Boundary terms in a cluster bound for the spinless t–V model on a chain with pentagons and four sites per cell at n = 1/2

Spinless fermions move on an infinite one-dimensional lattice with sites A, B, C and D in each cell. Each cell's bonds, with the far end's cell offset in brackets, are of four types:
  α: A–B, C–B(1)
  β: A–D, C–D
  γ: A–C(1)
  δ: B–B(1)
Coordination numbers are 3 for A and C, 4 for B, and 2 for D.

  H = Σ_bonds [−t T_ij + V q_i q_j],

with T_ij = c†_i c_j + h.c. and q_i = n_i − ½. Here t = 1 and V = −1. There are n = 1/2 fermions per site, or 2 per cell, and e is the ground-state energy per site.

Take the cluster A0 B1 C1 D1 A2 B2 B3, with sites numbered 1 to 7 in that order. Sites are named by position, so B1 is site B of cell 1. Which equalities between the means of equivalent operators raise its lower bound on e most, once the weights of H's own terms are optimized?

Bounds are rounded outwards (lower ones down, upper ones up). Gaps and percentages come from the printed numbers.

Averaging a ground state over the lattice's symmetries keeps its energy and gives equivalent terms equal means. The equivalent sites are A ~ C. So if a cluster operator h has the same total coefficient, for each type of term, as one cell of H − μ Σ q_i, then 4e = ⟨h⟩, which is at least the lowest level λ of h over all sectors of particle number. Each bound has its own best μ, and a cluster's means refer to a mixture of the lowest states of h with the right density. The cluster has the bonds α 36 56, β 34, γ 13, δ 26 67. Equal weights give
  h = −(T_13 + T_36 + T_56) − 2 T_34 − 0.5(T_26 + T_67) − (q_1 q_3 + q_3 q_6 + q_5 q_6) − 2 q_3 q_4 − 0.5(q_2 q_6 + q_6 q_7) − μ[(2/3)(q_1 + q_3 + q_5) + (1/3)(q_2 + q_6 + q_7) + q_4],
and e ≥ −0.7674 at μ ≈ 0.00. The largest sector has 35 states. Some of the means that should agree are (uncertified)
  T_36 0.330, T_56 0.670;
  q_3 q_6 −0.002, q_5 q_6 −0.092.
The optimized weights, at μ = 0, round to
  h = −1.61 T_36 − 0.39 T_56 − 2 T_34 − T_13 − (T_26 + T_67)/2 − 1.78 q_3 q_6 − 0.22 q_5 q_6 − 2 q_3 q_4 − q_1 q_3 − (q_2 q_6 + q_6 q_7)/2.
With 0, 1, 2, … fermions the lowest levels are about −1.50, −2.69, −2.995, −2.983, −2.983, −2.995, −2.69, −1.50. The proved minimum gives e ≥ −2.9955/4 ≥ −0.7489.

Upper bounds come from trial states. Uncorrelated sites, filled at random, have energy 0. A Hartree–Fock state with about equal densities on equivalent sites gives e ≤ −0.6775. Matrix-product states of bond dimension 16 and 40 give e ≤ −0.6919 and −0.6922. A gap is the distance from a lower bound to −0.6922, relative to the energy 0.6922 gained over the uncorrelated sites.

If operators F and G are equivalent in the lattice, a multiple of F − G may be added to h, and the best one forces ⟨F⟩ = ⟨G⟩. For the five types of operator whose means disagree most, among simple ones on up to three orbitals, imposing just the most violated relation gives
  T_46 − T_24, with mean 0.222: e ≥ −0.7468;
  q_2 T_37 − q_7 T_25, with mean 0.192: e ≥ −0.7452;
  q_7 T_23 − q_2 T_57, with mean 0.192: e ≥ −0.7452;
  q_3 T_27 − q_5 T_27, with mean 0.161: e ≥ −0.7459;
  T_57 − T_12, with mean 0.148: e ≥ −0.7483.
Each step below makes such trials and keeps the best, reoptimizing all coefficients. An arrow is a translation, and ~ another symmetry.
step | F | G | their sites | ⟨F⟩, ⟨G⟩ before | both after | lower bound | its rise as a share of the starting gap
1 | q_2 T_37 | q_7 T_25 | B1 C1 B3 ~ B3 B1 A2 | −0.015, −0.207 | −0.014 | −0.7452 | 6.5%
2 | T_46 | T_24 | D1 B2 ~ B1 D1 | 0.000, −0.227 | −0.005 | −0.7448 | 0.7%
3 | T_23 | T_12 | B1 C1 ~ A0 B1 | 0.003, −0.500 | −0.033 | −0.7360 | 16%
4 | q_1 q_2 | q_5 q_7 | A0 B1 → A2 B3 | 0.104, −0.032 | −0.019 | −0.7341 | 3.4%
5 | q_5 T_23 | q_3 T_57 | A2 B1 C1 ~ C1 A2 B3 | −0.017, −0.057 | −0.028 | −0.7335 | 1.1%
6 | q_2 q_4 | q_4 q_6 | B1 D1 ~ D1 B2 | 0.004, −0.017 | −0.013 | −0.7331 | 0.7%
7 | q_3 T_27 | q_5 T_27 | C1 B1 B3 ~ A2 B1 B3 | −0.023, −0.068 | −0.036 | −0.7329 | 0.4%
8 | q_2 q_5 | q_3 q_7 | B1 A2 ~ C1 B3 | 0.010, −0.004 | −0.004 | −0.7328 | 0.2%
9 | q_2 T_46 | q_6 T_24 | B1 D1 B2 ~ B2 B1 D1 | 0.023, 0.013 | 0.019 | −0.7327 | 0.2%
10 | T_12 | T_57 | A0 B1 → A2 B3 | −0.034, −0.082 | −0.035 | −0.7327 | 0%
11 | q_5 T_37 | q_3 T_25 | A2 C1 B3 ~ C1 B1 A2 | 0.003, −0.005 | −0.0002 | −0.7326 | 0.2%
12 | q_2 T_67 | q_7 T_26 | B1 B2 B3 ~ B3 B1 B2 | 0.034, 0.029 | 0.031 | −0.7326 | 0%

Optimizing the weights of H's terms imposes 8 relations and gives −0.7489. Whole families add to that:
family | more relations | lower bound | share of that gap closed
+ T_ij | 4 | −0.7401 | 16%
+ q_k T_ij | 16 | −0.7423 | 12%
+ q_i q_j | 4 | −0.7461 | 4.9%
+ the families on up to two orbitals together | 8 | −0.7357 | 23%
+ the families on up to three orbitals together | 28 | −0.7323 | 29%
The single families' largest mismatches at the optimized weights are T_46 0.000 against T_24 −0.222; q_2 T_37 −0.015 against q_7 T_25 −0.207; q_1 q_2 0.094 against q_2 q_3 0.010.
The family q_k q_i q_j, with four relations, gains next to nothing alone and has no row. The last row took 0.2 s from a warm start, and the twelve chosen relations reach 98% of its gain over their starting point.

The gap 0.0401 of the best bound splits among the terms of H by the difference of their uncertified means:
term | coefficient per site | mean in the bound | in the best trial state | part of the gap
T_ij on α bonds | −0.5 | 0.458 | 0.459 | −0.001
q_i q_j on α bonds | −0.5 | −0.032 | −0.036 | 0.002
T_ij on β bonds | −0.5 | 0.700 | 0.611 | 0.045
q_i q_j on β bonds | −0.5 | −0.109 | −0.075 | −0.017
T_ij on γ bonds | −0.25 | 0.474 | 0.490 | −0.004
q_i q_j on γ bonds | −0.25 | −0.037 | −0.040 | 0.001
T_ij on δ bonds | −0.25 | 0.504 | 0.429 | 0.019
q_i q_j on δ bonds | −0.25 | −0.046 | −0.028 | −0.005

Result: −0.7323 ≤ e ≤ −0.6922, a gap of 5.8%. The lower bound comes from adding the families on up to three orbitals together, by a separate certificate that is not shown. The best mean-field energy found, −0.6775, is too high by 0.0147 to 0.0548.